Spin conditions in density-matrix bounds: HCSH⁺, (7e, 6o)

The model geometry is planar Cs, with these bond lengths in Å: C–S 1.59; C–H1 1.10; S–H2 1.38. Angles: H1–C–S 138°, H2–S–C 98°. Dihedral: H1–C–S–H2 180°. H is the Coulomb Hamiltonian of 7 electrons in the 6 natural orbitals of a ²A′ CASSCF/cc-pVDZ solution, with 8 inner orbitals (7 a′, 1 a″) kept full. This finite model is defined by its integrals in double precision, and its lower bounds say nothing about the continuum.

Orbitals (Cs labels; main atomic weights):
1 (a′): mixed; S 3p 63%, S 3s 16%
2 (a′): σ(C–H1); H1 1s 37%, C 2s 31%, C 2p 29%
3 (a″): π(C–S); S 3p 67%, C 2p 32%
4 (a′): on C; C 2p 78%, C 2s 12%
5 (a″): π*(C–S); C 2p 65%, S 3p 33%
6 (a′): σ*(C–H1); H1 1s 59%, C 2p 21%

The determinant Φ with occupations |222100⟩ and unpaired spins up lies at −436.1723 hartree. E is H's lowest doublet eigenvalue, in millihartree (mEh) from there, and −E will be called the correlation energy. How much does each way of imposing the spin tighten the lower bound, and can the bounds order the doublet and the quartet of this H?

Energy bounds are rounded outwards (lower ones down, upper ones up). The gaps and percentages that follow come from the printed numbers.

⟨H⟩ is linear in the one- and two-electron density matrices (the moments), so its minimum under conditions that every state obeys is a lower bound, here certified in interval arithmetic. The minimizing moments are called the optimum. With annihilators a, occupations n = a†a and their total N, ⟨B†B⟩ ≥ 0 for any linear combination B of monomials aa (D), a†a† (Q) or a†a (G). For aaa (T1) or a†aa (T2), the three-electron terms cancel in ⟨B†B + BB†⟩ ≥ 0. T2′ is ⟨B†B + CC†⟩ ≥ 0, where C is of type a†aa and B adds single annihilators to it.

Full CI (108 ²A′ functions) gives a state Ψ with the leading weights |222100⟩ 0.935, |220120⟩ 0.033, |221110⟩ 0.011, |202102⟩ 0.0063, |121210⟩ 0.0060, |211111⟩ 0.0019 and occupations 1.990, 1.980, 1.912, 1.007, 0.093, 0.019. Ψ proves E ≤ −51.462 and is numerically exact, so a lower bound's gap to that is its own slack. The lowest quartet (⁴A′, led by |221110⟩ 0.981, |201112⟩ 0.0071) is at most 98.941 and the lowest sextet (⁶A′, led by |211111⟩ 0.944, |121111⟩ 0.050) is at most 793.6.

With only ⟨X(N − 7)⟩ = 0, for X = 1 or a†a, every spin is admitted. ⟨X(S_z − 1/2)⟩ = 0 admits every S ≥ 1/2. ⟨S²⟩ = 3/4 can also be put on spin-averaged moments. One can also fix ⟨S²⟩ together with any S_z of the doublet. In the top component, S_z = 1/2, which is Ψ's and has 4 ↑ and 3 ↓ electrons, ⟨S₋S₊⟩ = 3/4 − 1/2×3/2 = 0, so ⟨XS₊⟩ = 0 as well.

Lower bounds on E, with gaps over the correlation energy:
imposed | moments | DQG | DQG+T1 | DQG+T1+T2′ | seconds | ⟨S²⟩ at DQG
no spin | 204 | −59.35 (15%) | −54.06 (5.0%) | −51.662 (0.39%) | 0.04/0.08/0.4 | 0.74
S², averaged | 204 | −59.34 (15%) | −53.344 (3.7%) | −51.661 (0.39%) | 0.04/0.1/0.4 | 0.75
S_z = 1/2 alone | 500 | −55.31 (7.5%) | −52.057 (1.2%) | −51.504 (0.082%) | 0.2/0.3/1.8 | 0.75
S², S_z = 1/2, S₊ | 500 | −55.16 (7.2%) | −52.015 (1.1%) | −51.501 (0.076%) | 0.1/0.3/1.7 | 0.75

The top component closes 53% of the averaged DQG gap.

Even in the top component, the DQG optimum violates T1, for example on orbitals 2 [σ(C–H1)], 5 [π*(C–S)] and 6 [σ*(C–H1)]. For B = a₆↑a₅↑a₂↓ (braces are anticommutators), {B†, B} = n₂↓n₅↑n₆↑ + (1−n₂↓)(1−n₅↑)(1−n₆↑) = 1 − n₂↓ − n₅↑ − n₆↑ + n₂↓n₅↑ + n₂↓n₆↑ + n₅↑n₆↑ has the mean 0.0003 in Ψ, but −0.0017 in that optimum. Alone, this inequality gives E ≥ −55.12, closing 1.1% of the gap.

There too, the DQG optimum violates T2, for example on orbitals 2 [σ(C–H1)], 4 [on C] and 6 [σ*(C–H1)]. Take B₁ = a†₄↑a₄↓a₂↓ and B₂ = a†₂↑a₆↓a₂↓.
rounded mean of | Ψ | DQG
{B₁†, B₁} = n₂↓(1−n₄↑)n₄↓ + (1−n₂↓)n₄↑(1−n₄↓) = n₄↑ − n₂↓n₄↑ + n₂↓n₄↓ − n₄↑n₄↓ | 0.0163 | 0.0137
{B₂†, B₂} = (1−n₂↑)n₂↓n₆↓ + n₂↑(1−n₂↓)(1−n₆↓) | 0.0022 | 0.0002
{B₁†, B₂} = −[n₂↓ + (1−n₂↓)]a†₂↑a†₄↓a₆↓a₄↑ = −a†₂↑a†₄↓a₆↓a₄↑ | 0.0034 | 0.0055
In the last column the cross term's size exceeds the Cauchy–Schwarz limit √(0.0137×0.0002) = 0.0017. For B = B₁ − 2B₂, ⟨B†B + BB†⟩ = 0.0137 + 4×0.0002 − 4×0.0055 = −0.0075, against 0.0115 in Ψ. Alone, this 2×2 block gives E ≥ −55.01, closing 4.1% of the gap.

With averaged moments, the DQG optimum violates T1, for example on orbitals 2 [σ(C–H1)], 5 [π*(C–S)] and 6 [σ*(C–H1)]. For B = a₆↑a₅↑a₂↓, {B†, B} = n₂↓n₅↑n₆↑ + (1−n₂↓)(1−n₅↑)(1−n₆↑) = 1 − n₂↓ − n₅↑ − n₆↑ + n₂↓n₅↑ + n₂↓n₆↑ + n₅↑n₆↑ has the mean 0.001 in the averaged Ψ, but −0.002 in that optimum.

The quartet is bounded with averaged moments and ⟨S²⟩ = 15/4. With the top component's bounds and the two trial energies, that encloses its height above the doublet.
conditions | quartet ≥ | at least | at most
DQG | 93.49 | 93.49 − (−51.462) = 144.952 | 98.941 − (−55.16) = 154.101
DQG+T1 | 98.560 | 98.560 − (−51.462) = 150.022 | 98.941 − (−52.015) = 150.956
DQG+T1+T2′ | 98.872 | 98.872 − (−51.462) = 150.334 | 98.941 − (−51.501) = 150.442
DQG proves that the doublet is the lower of the two in these orbitals, and the last rung pins the splitting to a width of 0.108, or 0.072% of the trial energies' difference.